An organic radical with 16 nuclei, in a field

An electron spin 1/2 has H = 300 Sᶻ + Σ A S·I (model values, MHz) with 4 × ¹⁹F (I = 1/2, A = 24), 2 × ¹H (I = 1/2, A = 6), 4 × ¹H (I = 1/2, A = 4), 2 × ¹H (I = 1/2, A = −5) and 4 × ¹⁴N (I = 1, A = −60). Bound the lowest energy E at M = Sᶻ + Σ Iᶻ = −9/2, −1/2 and 7/2.

Bounds are rounded outwards (lower ones down, upper ones up), and the pieces' minima and the coefficients in Hψ/ψ are rounded down. Gains and percentages come from the printed bounds.

A star of bonds has no sign problem, so by Perron–Frobenius each group's total spin K is maximal in the lowest state, K = (2, 1, 2, 1, 4). Give each a piece A S·K + βSᶻ − μm, with m = Sᶻ + Kᶻ. These sum to H − μM if Σβ = 300 + 4μ, and then E ≥ μM + the sum of their minima. Their lower Breit–Rabi levels are −A/4 − μm − ½√(A²(K+½)² + 2Aβm + β²), or AK/2 ± β/2 − μm in the stretched states m = ±(K+½). With μ = 0, β = (221, 42, 37, 0, 0) gives E ≥ −136.723 − 24.397 − 22.869 − 2.500 − 120.000 = −306.489 at every M.

Barta's bound is E ≥ min Hψ/ψ for any ψ > 0, with the off-diagonal elements made negative. View a group as 2K qubits with n up, and take ψ = Π zⁿ. To the diagonal energy, flip-flops add −Σ|A|z(2K − n)/2 with the electron up, and −Σ|A|n/(2z) with it down.

M = −9/2. The basis state Sᶻ = −1/2, Kᶻ = (2, 1, −2, −1, −4) gives E ≤ −(300 + 24×2 + 6×1 − 4×2 + 5×1 + 60×4)/2 = −295.5. With μ = −2.95 the minima are:
  A = 24, β = 248.72, at m = 3/2: −6 + 4.425 − ½√(60² + 17907.84 + 248.72²) ≥ −145.944
  A = 6, β = 47.68, at m = 1/2: −1.5 + 1.475 − ½√(9² + 286.08 + 47.68²) ≥ −25.718
  A = 4, β = 21.89, at m = −3/2: −1 − 4.425 − ½√(10² − 262.68 + 21.89²) ≥ −14.321
  A = −5, β = −5.65, at m = −3/2 (stretched): −2.5 + 2.825 − 4.425 ≥ −4.100
  A = −60, β = −24.44, at m = −7/2: 15 − 10.325 − ½√(270² − 10264.8 + 24.44²) ≥ −121.056
So E ≥ −145.944 − 25.718 − 14.321 − 4.100 − 121.056 + 13.275 = −297.864. With z = (5.68, 5.25, 1.27, 0.412, 0.894), Hψ/ψ is at least:
  electron up, Σn = 5: −289.42 + 80.16n₁ + 18.75n₂ + 4.54n₃ − 1.47n₄ − 3.18n₅, least at (0, 0, 0, 0, 5): −305.32
  electron down, Σn = 6: −241.5 − 14.113n₁ − 3.572n₂ − 3.575n₃ − 3.568n₄ − 3.558n₅, least at (4, 0, 2, 0, 0): −305.102
So E ≥ −305.32 by Barta. Diagonalizing 225 states certifies [−296.98343, −296.98342], with ⟨Kᶻ⟩ ≈ (1.98, 1.00, −2.00, −1.00, −3.98).

M = −1/2. The basis state Sᶻ = −1/2, Kᶻ = (2, 1, 2, −1, −4) gives E ≤ −(300 + 24×2 + 6×1 + 4×2 + 5×1 + 60×4)/2 = −303.5. With μ = −1.8 the minima are:
  A = 24, β = 225.9, at m = 3/2: −6 + 2.7 − ½√(60² + 16264.8 + 225.9²) ≥ −136.432
  A = 6, β = 42.6, at m = 1/2: −1.5 + 0.9 − ½√(9² + 255.6 + 42.6²) ≥ −23.792
  A = 4, β = 43.6, at m = 3/2: −1 + 2.7 − ½√(10² + 523.2 + 43.6²) ≥ −23.421
  A = −5, β = −3.9, at m = −1/2: 1.25 − 0.9 − ½√(7.5² − 19.5 + 3.9²) ≥ −3.255
  A = −60, β = −15.4, at m = −7/2: 15 − 6.3 − ½√(270² − 6468 + 15.4²) ≥ −120.402
So E ≥ −136.432 − 23.792 − 23.421 − 3.255 − 120.402 + 0.9 = −306.402. With z = (5.06, 5.06, 5.05, 0.511, 0.959), Hψ/ψ is at least:
  electron up, Σn = 9: −304.855 + 72.72n₁ + 18.18n₂ + 12.1n₃ − 1.223n₄ − 1.23n₅, least at (0, 0, 0, 1, 8): −315.918
  electron down, Σn = 10: −241.5 − 14.372n₁ − 3.593n₂ − 2.397n₃ − 2.393n₄ − 1.283n₅, least at (4, 2, 4, 0, 0): −315.762
So E ≥ −315.918 by Barta. Diagonalizing 424 states certifies [−304.96144, −304.96143], with ⟨Kᶻ⟩ ≈ (1.98, 1.00, 2.00, −1.00, −3.98).

M = 7/2. The basis state Sᶻ = −1/2, Kᶻ = (2, 1, 2, 1, −2) gives E ≤ −(300 + 24×2 + 6×1 + 4×2 − 5×1 + 60×2)/2 = −238.5. With μ = 18 the minima are:
  A = 24, β = 48.3, at m = 3/2: −6 − 27 − ½√(60² + 3477.6 + 48.3²) ≥ −81.504
  A = 6, β = 11.8, at m = 1/2: −1.5 − 9 − ½√(9² + 70.8 + 11.8²) ≥ −19.030
  A = 4, β = 9, at m = 5/2 (stretched): 4 + 4.5 − 45 ≥ −36.500
  A = −5, β = 22.4, at m = 1/2: 1.25 − 9 − ½√(7.5² − 112 + 22.4²) ≥ −18.310
  A = −60, β = 280.5, at m = −3/2: 15 + 27 − ½√(270² + 50490 + 280.5²) ≥ −182.762
So E ≥ −81.504 − 19.030 − 36.500 − 18.310 − 182.762 + 63 = −275.106. With z = (3.05, 14.8, 22.7, 20, 2.58), Hψ/ψ is at least:
  electron up, Σn = 13: −894.5 + 48.6n₁ + 47.4n₂ + 47.4n₃ + 47.5n₄ + 47.4n₅, least at (0, 2, 4, 0, 7): −278.3
  electron down, Σn = 14: −241.5 − 15.935n₁ − 3.203n₂ − 2.089n₃ + 2.375n₄ + 18.372n₅, least at (4, 2, 4, 2, 2): −278.508
So E ≥ −278.508 by Barta. Diagonalizing 296 states certifies [−264.753, −264.752], with ⟨Kᶻ⟩ ≈ (1.95, 1.00, 2.00, 1.00, −2.00).

Each bound's distance from the upper end of E's enclosure, relative to that end's gain below the basis state. The last two bounds optimize a log ψ that is quadratic in the n's:
M | gain | pieces | Barta | quadratic, lower | quadratic, upper
−9/2 | 1.48342 | 59% | 562% | −297.060 (5.2%) | −296.98304 (0.026%)
−1/2 | 1.46143 | 98.6% | 750% | −304.975 (0.93%) | −304.96127 (0.011%)
7/2 | 26.252 | 39% | 52% | −267.21 (9.4%) | −264.744 (0.030%)